11 repelling beads joined by 10 springs into a tree

Classical beads a to k move in three dimensions. Each of the springs ab, bc, bk, cd, de, ef, fg, gh, hi, hj has the energy r²/2, and each of the 55 pairs of beads adds 1/r², r being their distance. Springs can cross. Enclose the lowest energy E₀.

Bounds are rounded outwards (lower ones down, upper ones up), the best c down, and energies in other dimensions up. Gaps come from the printed bounds.

For any w > 0, 1/r² ≥ m(w) − wr²/2 with m = √(2w), and equality at w = 2/r⁴. Giving each pair a weight w leaves Σ m(w) plus a quadratic form in the positions, with the matrix Ω = L − L(w), where L is the springs' graph Laplacian and L(w) that of the weights. So Ω ⪰ 0 proves E₀ ≥ Σ m(w).

Equal weights. The degrees are 1, 3, 2, 2, 2, 2, 2, 3, 1, 1, 1, and det(λ − L) = λ(λ − 1)³(λ³ − 7λ² + 12λ − 1)(λ⁴ − 10λ³ + 33λ² − 39λ + 11). Its lowest nonzero root, 0.08777, must cover the eigenvalue 11w of L(w), so w = 0.007979 (rounded down) and E₀ ≥ 6.94.

Paths. There are 10, 11, 8, 7, 6, 5, 4, 4 pairs at graph distances D = 1, 2, 3, 4, 5, 6, 7, 8. Try w = c/D⁴. By Cauchy–Schwarz a pair's r² is at most D times the sum of r² along a shortest path, so it loads each spring there by c/D³, shared equally among such paths. The loads, divided by c, are
bc gh: 1 + 3/8 + 3/27 + 3/64 + 3/125 + 3/216 + 4/343 + 4/512 = 1.5903
cd fg: 1 + 2/8 + 4/27 + 4/64 + 4/125 + 5/216 + 4/343 + 4/512 = 1.5353
de ef: 1 + 2/8 + 3/27 + 5/64 + 6/125 + 5/216 + 4/343 + 4/512 = 1.5299
ab bk hi hj: 1 + 2/8 + 1/27 + 1/64 + 1/125 + 1/216 + 1/343 + 2/512 = 1.3221
Loads up to 1 keep Ω ⪰ 0, so c ≈ 0.6288. The unrounded c gives m ≈ 1.1214, 0.2804, 0.1246, 0.0701, 0.0449, 0.0312, 0.0229, 0.0175 and E₀ ≥ 16.37. Testing Ω directly allows c = 0.6676, for 16.86.

Free weights. E is convex in the Gram matrix of the beads, so its minimum in 10 dimensions is easy to find, and its unrounded distances give the best w, here rounded down.
pairs | D | r | w | m
ab bk hi hj | 1 | 1.293 | 0.715 | 1.19583
bc gh | 1 | 1.368 | 0.57 | 1.06771
cd fg | 1 | 1.332 | 0.636 | 1.12783
de ef | 1 | 1.326 | 0.645 | 1.13578
ac ck gi gj | 2 | 2.365 | 0.0639 | 0.35749
ak ij | 2 | 2.108 | 0.101 | 0.44944
bd fh | 2 | 2.700 | 0.0376 | 0.27423
ce eg | 2 | 2.658 | 0.04 | 0.28284
df | 2 | 2.653 | 0.0403 | 0.28390
ad dk fi fj | 3 | 3.606 | 0.0118 | 0.15362
be eh | 3 | 4.026 | 0.00761 | 0.12337
cf dg | 3 | 3.985 | 0.00793 | 0.12594
ae ei ej ek | 4 | 4.890 | 0.00349 | 0.08355
bf dh | 4 | 5.353 | 0.00243 | 0.06971
cg | 4 | 5.316 | 0.0025 | 0.07071
af di dj fk | 5 | 6.192 | 0.00136 | 0.05215
bg ch | 5 | 6.684 | 0.001 | 0.04472
ag ci cj gk | 6 | 7.508 | 0.000629 | 0.03547
bh | 6 | 8.053 | 0.000475 | 0.03082
ah bi bj hk | 7 | 8.864 | 0.000323 | 0.02542
ai aj ik jk | 8 | 9.666 | 0.000229 | 0.02140
Ω has the diagonal 0.102, 0.95, 0.614, 0.604, 0.601, 0.604, 0.614, 0.95, 0.102, 0.102, 0.102, and exact elimination finds only the positive pivots 0.102, 0.154, 0.163, 0.168, 0.172, 0.174, 0.155, 0.170, 0.0006, 0.0001. So E₀ ≥ 17.4882. Weights of 14 digits (0.02 s) give 17.497249, and with the best of 150 descents in 3D,
17.497249 ≤ E₀ ≤ 17.497250.

Relative to the upper bound, the gap is 60% with equal weights, 6.4% with paths, 3.6% with the best c and under 0.0001% with free weights. The relaxed optimum spans 3 dimensions (numerically), with Σx² = 141, 2.22, 2.22 along its principal axes. The best energies found in 1D (29.0497) and in 2D (17.4973) obey the same bound.